A one-dimensional cluster ABCD with contact forces

The real line holds one particle A of mass 1, one particle B of mass 2, one particle C of mass 1 and one particle D of mass 1. H = Σpᵢ²/2mᵢ + Σgᵢⱼδ(xᵢ − xⱼ) over six pairs (ħ = 1), where g(AB) = −1, g(AC) = −1, g(AD) = −3, g(BC) = −2, g(BD) = −2 and g(CD) = −1. Is ABCD stable, and where is the bottom E of its spectrum?

Decimal bounds, including those on the margin of stability, are rounded outwards (lower ones down, upper ones up). Percentages come from the printed bounds.

A pair of reduced mass μ has the cusp exp(−κ|x|), with κ = −μg: κ(AB) = 1 × 2/3 = 2/3, κ(AC) = 1 × 1/2 = 1/2, κ(AD) = 3 × 1/2 = 3/2, κ(BC) = 2 × 2/3 = 4/3, κ(BD) = 2 × 2/3 = 4/3 and κ(CD) = 1 × 1/2 = 1/2. So AB is bound at −½ × 2/3 × 1 = −1/3, AC is bound at −½ × 1/2 × 1 = −1/4, AD is bound at −½ × 3/2 × 3 = −9/4, BC is bound at −½ × 4/3 × 2 = −4/3, BD is bound at −½ × 4/3 × 2 = −4/3 and CD is bound at −½ × 1/2 × 1 = −1/4.

Hall–Post: the internal kinetic energy is the sum of the pairs' relative ones with weights (mᵢ + mⱼ)/5, and each weight divides that pair's energy. That gives E ≥ −(1/3)/(3/5) − (1/4)/(2/5) − (9/4)/(2/5) − (4/3)/(3/5) − (4/3)/(3/5) − (1/4)/(2/5) = −95/8 = −11.8750.

Barta: E is at least the least Hψ/ψ of any positive ψ. The product ψ of the six cusps cancels every δ, and decays in each gap at the rate a = Σκ of the pairs spanning it. With vᵢ = −∂ᵢ ln ψ/mᵢ, the twelve orderings up to reflection have
ordering | a | v | Hψ/ψ = −Σ½mv² | probability, rounded to sum to 1
ABCD | 8/3, 14/3, 10/3 | −8/3, −1, 4/3, 10/3 | −11 | 0.0618
ABDC | 8/3, 14/3, 7/3 | −8/3, −1, 7/3, 7/3 | −10 | 0.0883
ACBD | 8/3, 4, 10/3 | −8/3, −4/3, 1/3, 10/3 | −91/9 | 0.0721
ACDB | 8/3, 4, 10/3 | −8/3, −4/3, 2/3, 5/3 | −67/9 | 0.0721
ADBC | 8/3, 3, 7/3 | −8/3, −1/3, 1/3, 7/3 | −58/9 | 0.1374
ADCB | 8/3, 3, 10/3 | −8/3, −1/3, −1/3, 5/3 | −58/9 | 0.0962
BACD | 10/3, 14/3, 10/3 | −5/3, −4/3, 4/3, 10/3 | −91/9 | 0.0495
BADC | 10/3, 14/3, 7/3 | −5/3, −4/3, 7/3, 7/3 | −82/9 | 0.0707
BCAD | 10/3, 3, 10/3 | −5/3, 1/3, −1/3, 10/3 | −76/9 | 0.0770
BDAC | 10/3, 4, 7/3 | −5/3, −2/3, 5/3, 7/3 | −64/9 | 0.0825
CABD | 7/3, 4, 10/3 | −7/3, −5/3, 1/3, 10/3 | −88/9 | 0.0825
CBAD | 7/3, 3, 10/3 | −7/3, −1/3, −1/3, 10/3 | −76/9 | 0.1099
The least value, in ABCD, proves E ≥ −11. The probabilities go as 1/Πa, and averaging with their unrounded values gives E ≤ −21523/2547 ≤ −8.4503.

The v need not be a gradient. Squaring ∂ᵢ + mᵢvᵢ proves E ≥ −max Σ½mv² whenever the separation speeds of two neighbours, before and after their exchange, add up to at least −2g: 2 for AB, 2 for AC, 6 for AD, 4 for BC, 4 for BD and 2 for CD. The optimum rounds to this, with v reversed and negated in mirror images.
ordering | v | Σ½mv²
ABCD | −2.33, −0.92, 1.26, 2.89 | 8.5307
ABDC | −2.49, −0.9, 1.96, 2.33 | 8.5453
ACBD | −2.49, −1.37, 0.45, 2.94 | 8.5628
ACDB | −2.83, −1.34, 0.39, 1.9 | 8.5883
ADBC | −3.12, −0.56, 0.58, 2.54 | 8.5862
ADCB | −3.14, −0.44, −0.17, 1.87 | 8.53795
BACD | −1.62, −1.03, 1.21, 3.06 | 8.5687
BADC | −1.64, −1.23, 2.18, 2.33 | 8.5367
BCAD | −1.76, 0.23, −0.01, 3.29 | 8.53615
BDAC | −1.86, −0.65, 1.94, 2.45 | 8.5539
CABD | −2.3, −1.42, 0.31, 3.1 | 8.5543
CBAD | −2.4, −0.39, −0.12, 3.32 | 8.5505
In ADBC, for instance, AD has 2.56 + 3.44 = 6 with DABC, DB has 1.14 + 2.86 = 4 with ABDC and BC has 1.96 + 2.04 = 4 with ADCB. Hence E ≥ −8.5883.

For an upper bound, let the rate in a gap depend freely on the two groups that it separates: a = 2.8 for A–BCD, 3.5 for B–ACD, 2.4 for C–ABD, 3.2 for D–ABC, 4.5 for AB–CD, 4 for AC–BD and 3.3 for AD–BC.
ordering | probability, rounded to sum to 1 | v | Σ½mv² | contacts Σga
ABCD | 0.0684 | −2.8, −0.85, 1.3, 3.2 | 10.61 | −2.8 − 9 − 3.2 = −15
ABDC | 0.0912 | −2.8, −0.85, 2.1, 2.4 | 9.728 | −2.8 − 9 − 2.4 = −14.2
ACBD | 0.0770 | −2.8, −1.2, 0.4, 3.2 | 9.920 | −2.8 − 8 − 6.4 = −17.2
ACDB | 0.0704 | −2.8, −1.2, 0.5, 1.75 | 7.828 | −2.8 − 4 − 7 = −13.8
ADBC | 0.1244 | −2.8, −0.5, 0.45, 2.4 | 7.128 | −8.4 − 6.6 − 4.8 = −19.8
ADCB | 0.0853 | −2.8, −0.5, −0.2, 1.75 | 7.128 | −8.4 − 3.3 − 7 = −18.7
BACD | 0.0548 | −1.75, −1, 1.3, 3.2 | 9.528 | −3.5 − 4.5 − 3.2 = −11.2
BADC | 0.0730 | −1.75, −1, 2.1, 2.4 | 8.648 | −3.5 − 13.5 − 2.4 = −19.4
BCAD | 0.0747 | −1.75, 0.2, 0.1, 3.2 | 8.208 | −7 − 3.3 − 9.6 = −19.9
BDAC | 0.0821 | −1.75, −0.5, 1.6, 2.4 | 7.348 | −7 − 12 − 2.4 = −21.4
CABD | 0.0898 | −2.4, −1.6, 0.4, 3.2 | 9.440 | −2.4 − 4 − 6.4 = −12.8
CBAD | 0.1089 | −2.4, −0.45, 0.1, 3.2 | 8.208 | −4.8 − 3.3 − 9.6 = −17.7
The unrounded entries give E ≤ −8.4922, and sums of 3, 8 and 24 such functions give −8.5036, −8.5177 and −8.5199 (0.53 s).

Against E ≤ −8.5199, relative gaps are 39% for Hall–Post, 29% for Barta and 0.41% for the unrounded v, whose bound is −8.5547 (20 ms). Uncertified, the optimum's multipliers (and the trial state) give probability 0.114 (0.123) to ADBC, 0.107 (0.107) to CBAD and 0.098 (0.094) to ABDC, the trial state's three likeliest orderings, while ⟨δ⟩ is 1.54 (1.57) for AB, 1.28 (1.29) for AC, 1.87 (1.85) for AD, 1.75 (1.75) for BC, 1.91 (1.89) for BD and 1.36 (1.35) for CD.

The same bound on the fragments gives thresholds of at least −4.9743 for C + ABD, at least −3.6219 for A + BCD, −43/12 for AD + BC, at least −3.2198 for B + ACD, at least −2.3705 for D + ABC, −19/12 for AC + BD and −7/12 for AB + CD. So ABCD is stable, by at least 3.5456, or about 42% of |E|.